Casimir bounds for spins 2 on a 9-site fragment of the honeycomb lattice

All 9 sites have spin s = 2. H = Σ J Sᵢ·Sⱼ over 9 bonds:
J = 2 on 1–2, 2–4, 4–5, 4–7, 6–7
J = −1 on 1–3, 3–6, 5–8, 8–9
Bound E₀, the lowest of its 1,953,125 energies, by splitting H into solvable pieces.

Bounds are rounded outwards (lower ones down, upper ones up). Gaps, the slack and its shares come from the printed numbers.

If H is a sum of pieces, E₀ is at least the sum of their lowest eigenvalues. S(A) sums the spins on the sites A, so S(A)² = Σ s(s+1) + 2Σ Sᵢ·Sⱼ. Two such spins of sizes a and b, coupled to c (written a ⊗ b → c), have S(A)·S(B) = [c(c+1) − a(a+1) − b(b+1)]/2. Images are under (1 6)(2 7).

Minimizing each bond, E₀ ≥ −5×2×2×(2 + 1) − 4×2×2 = −76. That would need S₄·S(2,5,7) = −3×6 = −18, below its minimum −14.

A star is a site with some of its neighbours. A linear program shares the couplings among stars:
  2 S₂·S(1,4) ≥ −2×2×(4 + 1) = −20; likewise S₇·S(4,6)
  −S₁·S₃ ≥ −2×2 = −4; likewise S₃·S₆
  2 S₄·S₅ ≥ −2×2×(2 + 1) = −12
  −S₅·S₈ ≥ −2×2 = −4
  −S₈·S₉ ≥ −2×2 = −4
So E₀ ≥ −2×20 − 2×4 − 12 − 4 − 4 = −68.

Any state's mean energy bounds E₀ from above. A collinear state with 2, 5, 7, 8, 9 down satisfies every bond and gives −5×8 − 4×4 = −56. In a coupled state Sᵢ acts as gᵢS(A) (projection theorem), with g = 1 at first. Joining A to B adds the energy K times the product S(A)·S(B), where K = Σ J gᵢgⱼ over the bonds between them:
  Align S(1,3,4) to 6: g = 1/3, inner bonds −1×4 = −4.
  Align S(5,8,9) to 6: g = 1/3, inner bonds −2×1×4 = −8.
  S(1,3,4) with S₂, 6 ⊗ 2 → 4: product (20 − 42 − 6)/2 = −14, K = 2×2×(1/3) = 4/3, energy −56/3; g scales by (42 − 14)/20 = 7/5 and −2/5.
  S(1,2,3,4) with S₆, 4 ⊗ 2 → 6: product (42 − 20 − 6)/2 = 8, K = −1×(7/15) = −7/15, energy −56/15; g scales by (20 + 8)/42 = 2/3 and 1/3.
  S(1,2,3,4,6) with S₇, 6 ⊗ 2 → 4: product (20 − 42 − 6)/2 = −14, K = 2×(14/45) + 2×(1/3) = 58/45, energy −812/45; g scales by (42 − 14)/20 = 7/5 and −2/5.
  S(1,2,3,4,6,7) with S(5,8,9), 4 ⊗ 6 → 2: product (6 − 20 − 42)/2 = −28, K = 2×(1/3)×(98/225) = 196/675, energy −5488/675.
So E₀ ≤ −4 − 8 − 56/3 − 56/15 − 812/45 − 5488/675 < −60.574, with S = 2.

method | certified E₀ | relative gap to −63.020
9 bonds | ≥ −76.000 | 21%
+ 11 stars | ≥ −68.000 | 7.9%
+ mixtures of S(A)², S(B)², S(A)·S(B) (0.3 s) | ≥ −68.000 | 7.9%
SDP, ⟨O†O⟩ ≥ 0 for O linear in the spins (24 moments, <0.1 s) | ≥ −84.001 | 33%
SDP, O quadratic (402 moments, 0.2 s) | ≥ −63.168 | 0.23%
collinear | ≤ −56.000 | 11%
coupled | ≤ −60.574 | 3.9%
matrix-product state (80 multiplets kept, S = 2, 0.9 s) | ≤ −63.020 | 0

Uncertified ⟨Sᵢ·Sⱼ⟩, averaged over images, in the matrix-product state (coupled state in brackets): −5.12 (−4.67) on 1–2, 3.79 (3.87) on 1–3, −4.41 (−4.51) on 2–4, −4.76 (−4.07) on 4–5, 3.82 (4.00) on 5–8, 3.99 (4.00) on 8–9. The last split's slack, −63.02 + 68 = 4.98, divides among its pieces by how far their means in that state (from unrounded correlations) exceed their minima:
piece | mean | minimum | share with images
2 S₄·S₅ | −9.53 | −12 | 50%
2 S₂·S(1,4) | −19.06 | −20 | 38%
−S₁·S₃ | −3.79 | −4 | 8%
−S₅·S₈ | −3.82 | −4 | 4%
−S₈·S₉ | −3.987 | −4 | <0.5%